Which solvable potential comes closest to a potential that changes its power?

In the continuum in three dimensions, H = −∇² + V(r) (ħ = 1, mass ½), with V(r) = 30r²/(1 + r). With n radial nodes, bound the levels (n = 0, ℓ = 0), (n = 0, ℓ = 1), (n = 1, ℓ = 0) and (n = 1, ℓ = 1) by pointwise comparison with solvable potentials. Errors, in brackets, are relative to the kinetic energy.

Bounds are rounded outwards (lower ones down, upper ones up). Errors and the gap come from the printed numbers.

Let U be V plus the centrifugal term. If U − W ≥ c everywhere, min–max puts each level above c plus W's level, and U − W ≤ c puts it below. Each c is proved in interval arithmetic, for rounded parameters. Only some of the forms tried are listed. On each side the last is the best, leaving aside any that barely improves on a simpler one. Errors are measured from the middle of the node count's interval.

For n = 0, ℓ = 0, U = 30r²/(1 + r), and a validated node count gives 12.499 < E < 12.500, with a kinetic energy near 5.52.
- The Coulomb form, W = s(s − 1)/r² − b/r, has the level −b²/(2n + 2s)². With s = 1 and b = 4.05: W = −4.05/r and U − W ≥ 13.098, tightest at r ≈ 0.50. Adding −(4.05/2)² ≈ −4.101 gives E ≥ 8.99 (64%).
- The Pöschl–Teller form, W = α²s(s − 1)/sinh²(αr) − α²b(b + 1) sech²(αr), has the level −α²(b − s − 2n)² if b > s + 2n. With α = 0.7, s = 0.99 and b = 8.5: W = −0.004851/sinh²(0.7r) − 39.5675 sech²(0.7r) and U − W ≥ 40.034, tightest at r ≈ 0.23 and 0.84. Adding −(0.7·7.51)² ≈ −27.636 gives E ≥ 12.39 (2.0%).
- From below, the search found no gain from moving s away from 1 in the Coulomb form.
- The oscillator form, W = s(s − 1)/r² + b²r², has the level b(4n + 2s + 1). With s = 1 and b = 3.87: W = 14.9769r² and U − W ≤ 1.362, tightest at r ≈ 0.62. Adding 3.87·3 ≈ 11.610 gives E ≤ 12.98 (8.7%).
- From above, the search found no gain from moving s away from 1 in the oscillator form.
The gap is 11%. This is how far the two best curves lie from U:
r | 0.15 | 0.32 | 0.56 | 0.85 | 1.2
probability inside r | 2% | 15% | 50% | 85% | 98%
Pöschl–Teller, below | 0.126 | 0.035 | 0.087 | 0.001 | 0.565
oscillator, above | 1.112 | 0.568 | 0.028 | 0.467 | 3.292

For n = 0, ℓ = 1, U = 30r²/(1 + r) + 2/r², and a validated node count gives 19.8310 < E < 19.8311, with a kinetic energy near 8.58.
- Coulomb, with s = 2 and b = 10.9: W = 2/r² − 10.9/r and U − W ≥ 24.17, tightest at r ≈ 0.74. Adding −(10.9/4)² ≈ −7.426 gives E ≥ 16.74 (36%).
- Pöschl–Teller, with α = 0.54, s = 1.96 and b = 13.3: W = 0.54867456/sinh²(0.54r) − 55.459404 sech²(0.54r) and U − W ≥ 57.2585, tightest at r ≈ 0.49. Adding −(0.54·11.34)² ≈ −37.4985 gives E ≥ 19.760 (0.83%).
- Oscillator, with s = 2 and b = 3.55: W = 2/r² + 12.6025r² and U − W ≤ 2.613, tightest at r ≈ 0.84. Adding 3.55·5 ≈ 17.750 gives E ≤ 20.37 (6.3%).
- The trigonometric Rosen–Morse form, W = s(s − 1)α²/sin²(αr) − bα cot(αr), has the level −b²/(2n + 2s)² + α²(n + s)² inside a wall at π/α. With α = 1.4, s = 2.62 and b = 10.9: W = 8.319024/sin²(1.4r) − 15.26 cot(1.4r) and U − W ≤ 11.09, tightest at r ≈ 0.50 and 1.1. Adding 3.668² − (10.9/5.24)² ≈ 9.127 gives E ≤ 20.22 (4.5%).

For n = 1, ℓ = 0, U = 30r²/(1 + r), and a validated node count gives 26.012 < E < 26.013, with a kinetic energy near 11.0.
- Pöschl–Teller, with α = 0.54, s = 0.99 and b = 13.7: W = −0.00288684/sinh²(0.54r) − 58.725324 sech²(0.54r) and U − W ≥ 59.233, tightest at r ≈ 1.3. Adding −(0.54·10.71)² ≈ −33.448 gives E ≥ 25.78 (2.1%).
- Trigonometric Rosen–Morse, with α = 1.5, s = 1.63 and b = 7.94: W = 2.310525/sin²(1.5r) − 11.91 cot(1.5r) and U − W ≤ 14.63, tightest at r ≈ 0.27 and 1.3. Adding 3.945² − (7.94/5.26)² ≈ 13.28 gives E ≤ 28.0 (18%).
- Oscillator, with s = 1 and b = 3.33: W = 11.0889r² and U − W ≤ 3.92, tightest at r ≈ 1.0. Adding 3.33·7 ≈ 23.31 gives E ≤ 27.3 (12%).

For n = 1, ℓ = 1, U = 30r²/(1 + r) + 2/r², and a validated node count gives 32.313 < E < 32.314, with a kinetic energy near 13.5.
- Coulomb, with s = 2 and b = 19.1: W = 2/r² − 19.1/r and U − W ≥ 33.98, tightest at r ≈ 0.93. Adding −(19.1/6)² ≈ −10.13 gives E ≥ 23.8 (63%).
- Pöschl–Teller, with α = 0.46, s = 1.95 and b = 17.7: W = 0.391989/sinh²(0.46r) − 70.037484 sech²(0.46r) and U − W ≥ 72.166, tightest at r ≈ 0.46 and 1.4. Adding −(0.46·13.75)² ≈ −40.006 gives E ≥ 32.16 (1.1%).
- Oscillator, with s = 2 and b = 3.15: W = 2/r² + 9.9225r² and U − W ≤ 5.35, tightest at r ≈ 1.2. Adding 3.15·9 ≈ 28.35 gives E ≤ 33.7 (10%).
- Trigonometric Rosen–Morse, with α = 1.2, s = 2.72 and b = 14.1: W = 6.736896/sin²(1.2r) − 16.92 cot(1.2r) and U − W ≤ 16.873, tightest at r ≈ 0.42 and 1.4. Adding 4.464² − (14.1/7.44)² ≈ 16.336 gives E ≤ 33.21 (6.6%).

By these comparisons, the step from (n = 0, ℓ = 1) up to (n = 1, ℓ = 0) is between 5.5 and 7.6, which proves their order.